A strict-correlation bound on the ground state of two electrons hopping on 10 sites in a row

A finite lattice model has two spin-½ electrons, at most two per site. The sites are at A 0, B 1, C 2, D 3, E 4, F 5, G 6, H 7, J 8, K 9. The Coulomb pair energy 120/r is rounded to w = 120, 60, 40, 30, 24, 20, 17, 15, 13 at distances r = 1, 2, 3, 4, 5, 6, 7, 8, 9. A pair on one site has w = 360. An attraction −w to each of A and D (−360 on the site itself) gives the rounded site energies v = A −400, B −180, C −180, D −400, E −150, F −84, G −60, H −47, J −39, K −33. With n_i counting the particles on site i, the Hamiltonian is Ĥ = T + Σ v_i n_i + W, where W is the total repulsion and T hops with amplitude −t = −30 along the bonds AB, BC, CD, DE, EF, FG, GH, HJ, JK. E₀ is its lowest eigenvalue.

Bounds are rounded outwards (lower ones down, upper ones up). Gaps come from the printed numbers.

The pair energies are
    A   B   C   D   E   F   G   H   J   K
A 360 120  60  40  30  24  20  17  15  13
B     360 120  60  40  30  24  20  17  15
C         360 120  60  40  30  24  20  17
D             360 120  60  40  30  24  20
E                 360 120  60  40  30  24
F                     360 120  60  40  30
G                         360 120  60  40
H                             360 120  60
J                                 360 120
K                                     360

Upper bounds. Without hopping, the best configuration (list of occupied sites) is AD, with repulsion 40 and site energy −800, so E₀ ≤ −760. A trial vector from diagonalizing 100 states of least |S_z| gives E₀ ≤ −771.098, with ⟨n⟩ = A 0.98, B 0.02, C 0.01, D 0.97, E 0.01, F 0.0001, G 1×10⁻⁶, H 1×10⁻⁸, J ≈0, K ≈0 (rounding makes them total 1.99). Gaps are relative to the 11.098 that hopping gains.

Lower bounds. For any potential u, Ĥ = (T + Σ (v_i + u_i) n_i) + (W − Σ u_i n_i). The first part describes free fermions, and is at least the sum of its lowest filled levels, which are rounded down here. The second is classical, and is at least its minimum over the 55 configurations.
1. Take u = 0. The filled levels sum to −2·407.634 = −815.268. The classical minimum is 13, at AK. So E₀ ≥ −802.268 (gap 281%).
2. Take u = −v, which leaves bare hopping. The filled levels sum to −2·57.570 = −115.140. The classical minimum is 40 − 800 = −760, at AD. So E₀ ≥ −875.140 (gap 937%).
3. Take the mean field of the trial occupations, Σ_{j≠i} w_ij ⟨n_j⟩ + 180⟨n_i⟩, rounded and shifted: u = (186, 148, 147, 184, 116, 51, 27, 14, 6, 0). The filled levels sum to −2·225.682 = −451.364. The classical minimum is 40 − 370 = −330, at AD. So E₀ ≥ −781.364 (gap 93%).
4. Maximize over u, which is Kohn–Sham theory with the strictly correlated functional, and round: u = (100.5, 120.5, 124.3, 104.3, 84.3, 74.3, 67.9, 14, 5.7, 0). The filled levels sum to −2·303.682 = −607.364. The classical minimum is 60 − 224.8 = −164.8, at AC (tied with AD, BD, BE and BF). So E₀ ≥ −772.164 (gap 9.6%).

Before u is rounded, mixtures of the free ground states and of the classical minima share one density, A 0.98, B 0.02, C 0.02, D 0.97, E 0.02, F 0.0002, G ≈0, H ≈0, J ≈0, K ≈0 (uncertified; rounding makes them total 2.01). The determinant of the filled levels is itself a trial state, with energy at most −618.3, which is worse than not hopping at all. The gap of 1.066 has two sources: the trial vector lies 0.892 above step 4's sum of levels and 0.174 above its classical minimum. Four of the vector's likeliest configurations are
configuration | repulsion W | Σu | W − Σu above its minimum | probability
AD | 40 | 204.8 | 0 | 0.956
BD | 60 | 224.8 | 0 | 0.015
AE | 30 | 184.8 | 10 | 0.014
AC | 60 | 224.8 | 0 | 0.014

Changing the hopping, with u optimized anew and each gap relative to that hopping's gain:
t | E₀ ≥, with u = 0 | E₀ ≥, best u | E₀ ≤ | gap
2 | −787.1 | −760.05100 | −760.04999 | 2.0%
8 | −788.1 | −760.8286 | −760.7991 | 3.7%
20 | −793.9 | −765.317 | −764.969 | 7.0%
30 | −802.3 | −772.164 | −771.098 | 9.6%
80 | −888.8 | −847.39 | −834.03 | 18%
200 | −1249.5 | −1198.49 | −1143.18 | 14%